Spectral gap of a quantum graph with eight vertices and 15 wires

The wires are AB, AC, AG, BC, BD, BF, CH, DE, DF, DG, EF, EG, EH, FH, GH of length 1. The Hamiltonian is −d²/dx², with ψ continuous and outgoing slopes that add up to zero at each vertex, so λ₁ = 0. Bound the gap λ₂. Then enclose the next levels.

Bounds are rounded outwards (lower ones down, upper ones up). Percentages and ratios come from the printed bounds.

No single cut disconnects the graph, so rearrangement compares it with a ring of the same length 15: λ₂ ≥ 4π²/225 ≥ 0.175.

From above, take ψ linear on each wire, with A = 10, B = 6, C = 10, D = −4, E = −7, F = −4, G = −2, H = −2.

wire | ℓ | ∫ψ′² | ∫ψ | ∫ψ²
AB | 1 | 16 | 8 | 196/3
AC | 1 | 0 | 10 | 100
AG | 1 | 144 | 4 | 28
BC | 1 | 16 | 8 | 196/3
BD | 1 | 100 | 1 | 28/3
BF | 1 | 100 | 1 | 28/3
CH | 1 | 144 | 4 | 28
DE | 1 | 9 | −11/2 | 31
DF | 1 | 0 | −4 | 16
DG | 1 | 4 | −3 | 28/3
EF | 1 | 9 | −11/2 | 31
EG | 1 | 25 | −9/2 | 67/3
EH | 1 | 25 | −9/2 | 67/3
FH | 1 | 4 | −3 | 28/3
GH | 1 | 0 | −2 | 4
all | 15 | 596 | 4 | 1352/3

With its mean removed, λ₂ ≤ 596/(1352/3 − 4²/15) = 745/562 ≤ 1.326.

On all such functions, ∫ψ′² − 1.32∫ψ² has the diagonal (1.68, 2.24, 1.68, 2.24, 2.24, 2.24, 2.24, 2.24) and the off-diagonals −1.22 for ℓ = 1. Of its pivots 1.68, 1.35, −2.48, 2.59, 1.67, 0.708, 1.37, 0.407, one is negative, so these functions' gap exceeds 1.32. The rest of a general ψ vanishes at the vertices, adds its energy without a cross term, and costs at least π². By Cauchy–Schwarz, 1/λ₂ ≤ 1/1.32 + 1/π², so λ₂ ≥ 1.164. Dividing the wires into equal elements, the same two arguments give:

length | nodes | lower | upper | width/upper | time
1 | 8 | 1.16 | 1.33 | 13% | 1 ms
1/2 | 23 | 1.194 | 1.232 | 3.1% | 1 ms
1/4 | 53 | 1.1993 | 1.2086 | 0.77% | 4 ms
1/8 | 113 | 1.2006 | 1.2029 | 0.19% | 7 ms

On a wire of length ℓ, a solution of energy k² is fixed by its end values, which allows an exact count. The number of levels below k² is Σ⌊kℓ/π⌋ plus the number of negative Gaussian pivots of the vertex matrix with diagonal Σ cot kℓ and off-diagonals −1/sin kℓ.

Here every kℓ is below π, so only the pivots count.

k | pivots, A to H | count
1.0959 | 1.54, 1.24, −2.33, 2.37, 1.52, 0.608, 1.16, 0.0015 | 1
1.096 | 1.54, 1.24, −2.34, 2.37, 1.52, 0.605, 1.15, −0.021 | 2

The count alone gives 1.20099 ≤ λ₂ ≤ 1.20122, and its lower bound is 6.9 times the first one.

The same count encloses the next levels, here beside Friedlander's lower bound (nπ/30)² and the levels ((n − 1)π/15)² of an interval, which are no bound in general.

n | Friedlander | interval | lower | upper
3 | 0.0986 | 0.175 | 1.856 | 1.857
4 | 0.175 | 0.395 | 2.130 | 2.132
5 | 0.274 | 0.702 | 3.459 | 3.461
6 | 0.394 | 1.10 | 3.639 | 3.640
7 | 0.537 | 1.58 | 4.386 | 4.387
8 | 0.701 | 2.15 | 5.244 | 5.245
9 | 0.888 | 2.81 | 9.869 | 9.870
10 | 1.09 | 3.55 | 9.869 | 9.870
11 | 1.32 | 4.39 | 9.869 | 9.870
12 | 1.57 | 5.31 | 9.869 | 9.870